Which solvable potential comes closest to a power-law potential?

In the continuum in three dimensions, H = −∇² + V(r) (ħ = 1, mass ½), with V(r) = r^(3/4). With n radial nodes, bound the levels (n = 1, ℓ = 2), (n = 3, ℓ = 0), (n = 0, ℓ = 6) and (n = 2, ℓ = 3) by pointwise comparison with solvable potentials. Errors, in brackets, are relative to the kinetic energy.

Bounds are rounded outwards (lower ones down, upper ones up). Errors and the gap come from the printed numbers.

Let U be V plus the centrifugal term. If U − W ≥ c everywhere, min–max puts each level above c plus W's level, and U − W ≤ c puts it below. Each c is proved in interval arithmetic, for rounded parameters. Only some of the forms tried are listed. On each side the last is the best, leaving aside any that barely improves on a simpler one. Errors are measured from the middle of the node count's interval.

For n = 1, ℓ = 2, U = r^(3/4) + 6/r², and a validated node count gives 4.3393 < E < 4.3394, with a kinetic energy near 1.18.
- The Coulomb form, W = s(s − 1)/r² − b/r, has the level −b²/(2n + 2s)². With s = 3 and b = 8.15: W = 6/r² − 8.15/r and U − W ≥ 4.864, tightest at r ≈ 3.9. Adding −(8.15/8)² ≈ −1.038 gives E ≥ 3.82 (44%).
- The Pöschl–Teller form, W = α²s(s − 1)/sinh²(αr) − α²b(b + 1) sech²(αr), has the level −α²(b − s − 2n)² if b > s + 2n. With α = 0.14, s = 2.7 and b = 14.9: W = 0.089964/sinh²(0.14r) − 4.643436 sech²(0.14r) and U − W ≥ 6.3565, tightest at r ≈ 2.2 and 6.3. Adding −(0.14·10.2)² ≈ −2.0392 gives E ≥ 4.317 (1.9%).
- From below, the search found no gain from moving s away from 3 in the Coulomb form.
- The oscillator form, W = s(s − 1)/r² + b²r², has the level b(4n + 2s + 1). With s = 3 and b = 0.224: W = 6/r² + 0.050176r² and U − W ≤ 2.09, tightest at r ≈ 5.0. Adding 0.224·11 ≈ 2.464 gives E ≤ 4.56 (19%).
- The trigonometric Rosen–Morse form, W = s(s − 1)α²/sin²(αr) − bα cot(αr), has the level −b²/(2n + 2s)² + α²(n + s)² inside a wall at π/α. With α = 0.24, s = 4.04 and b = 7.95: W = 0.70742016/sin²(0.24r) − 1.908 cot(0.24r) and U − W ≤ 3.5318, tightest at r ≈ 2.1 and 6.0. Adding 1.2096² − (7.95/10.08)² ≈ 0.8411 gives E ≤ 4.373 (2.9%).
- From above, the search found no gain from moving s away from 3 in the oscillator form.
The gap is 4.7%. This is how far the two best curves lie from U:
r | 1.5 | 2.3 | 5.2 | 6.5 | 7.8
probability inside r | 2% | 15% | 51% | 86% | 98%
Pöschl–Teller, below | 0.0998 | 0.0005 | 0.0141 | 0.0020 | 0.0474
trigonometric Rosen–Morse, above | 0.1412 | 0.0044 | 0.0147 | 0.0058 | 0.1342

For n = 3, ℓ = 0, U = r^(3/4), and a validated node count gives 5.022 < E < 5.023, with a kinetic energy near 1.37.
- Pöschl–Teller, with α = 0.16, s = 0.88 and b = 13.8: W = −0.00270336/sinh²(0.16r) − 5.228544 sech²(0.16r) and U − W ≥ 6.123, tightest at r ≈ 7.1. Adding −(0.16·6.92)² ≈ −1.226 gives E ≥ 4.89 (9.7%).
- Oscillator, with s = 1 and b = 0.197: W = 0.038809r² and U − W ≤ 2.438, tightest at r ≈ 6.1. Adding 0.197·15 ≈ 2.955 gives E ≤ 5.40 (28%).
- Trigonometric Rosen–Morse, with α = 0.25, s = 2.28 and b = 5.94: W = 0.1824/sin²(0.25r) − 1.485 cot(0.25r) and U − W ≤ 3.867, tightest at r ≈ 1.1 and 7.6. Adding 1.32² − (5.94/10.56)² ≈ 1.426 gives E ≤ 5.30 (20%).

For n = 0, ℓ = 6, U = r^(3/4) + 42/r², and a validated node count gives 5.32587 < E < 5.32588, with a kinetic energy near 1.45.
- Coulomb, with s = 7 and b = 16.7: W = 42/r² − 16.7/r and U − W ≥ 6.616, tightest at r ≈ 5.9. Adding −(16.7/14)² ≈ −1.423 gives E ≥ 5.19 (9.4%).
- Pöschl–Teller, with α = 0.098, s = 6.5 and b = 23.7: W = 0.343343/sinh²(0.098r) − 5.62208556 sech²(0.098r) and U − W ≥ 8.16424, tightest at r ≈ 4.6 and 7.3. Adding −(0.098·17.2)² ≈ −2.84125 gives E ≥ 5.3229 (0.21%).
- Oscillator, with s = 7 and b = 0.197: W = 42/r² + 0.038809r² and U − W ≤ 2.4375, tightest at r ≈ 6.1. Adding 0.197·15 ≈ 2.9550 gives E ≤ 5.393 (4.6%).
- Trigonometric Rosen–Morse, with α = 0.16, s = 8.61 and b = 17: W = 1.67736576/sin²(0.16r) − 2.72 cot(0.16r) and U − W ≤ 4.40708, tightest at r ≈ 4.5 and 7.0. Adding 1.3776² − (17/17.22)² ≈ 0.92317 gives E ≤ 5.3303 (0.31%).

For n = 2, ℓ = 3, U = r^(3/4) + 12/r², and a validated node count gives 5.4853 < E < 5.4854, with a kinetic energy near 1.50.
- Coulomb, with s = 4 and b = 13.8: W = 12/r² − 13.8/r and U − W ≥ 6.096, tightest at r ≈ 5.3. Adding −(13.8/12)² ≈ −1.323 gives E ≥ 4.77 (48%).
- Pöschl–Teller, with α = 0.11, s = 3.63 and b = 21.1: W = 0.11551749/sinh²(0.11r) − 5.642351 sech²(0.11r) and U − W ≥ 7.6529, tightest at r ≈ 2.6 and 8.2. Adding −(0.11·13.47)² ≈ −2.1954 gives E ≥ 5.457 (1.9%).
- Oscillator, with s = 4 and b = 0.184: W = 12/r² + 0.033856r² and U − W ≤ 2.646, tightest at r ≈ 6.9. Adding 0.184·17 ≈ 3.128 gives E ≤ 5.78 (20%).
- Trigonometric Rosen–Morse, with α = 0.18, s = 5.56 and b = 13: W = 0.82145664/sin²(0.18r) − 2.34 cot(0.18r) and U − W ≤ 4.418, tightest at r ≈ 2.7 and 8.3. Adding 1.3608² − (13/15.12)² ≈ 1.1125 gives E ≤ 5.531 (3.0%).

By these comparisons, the step from (n = 1, ℓ = 2) up to (n = 3, ℓ = 0) is between 0.51 and 0.99, which proves their order.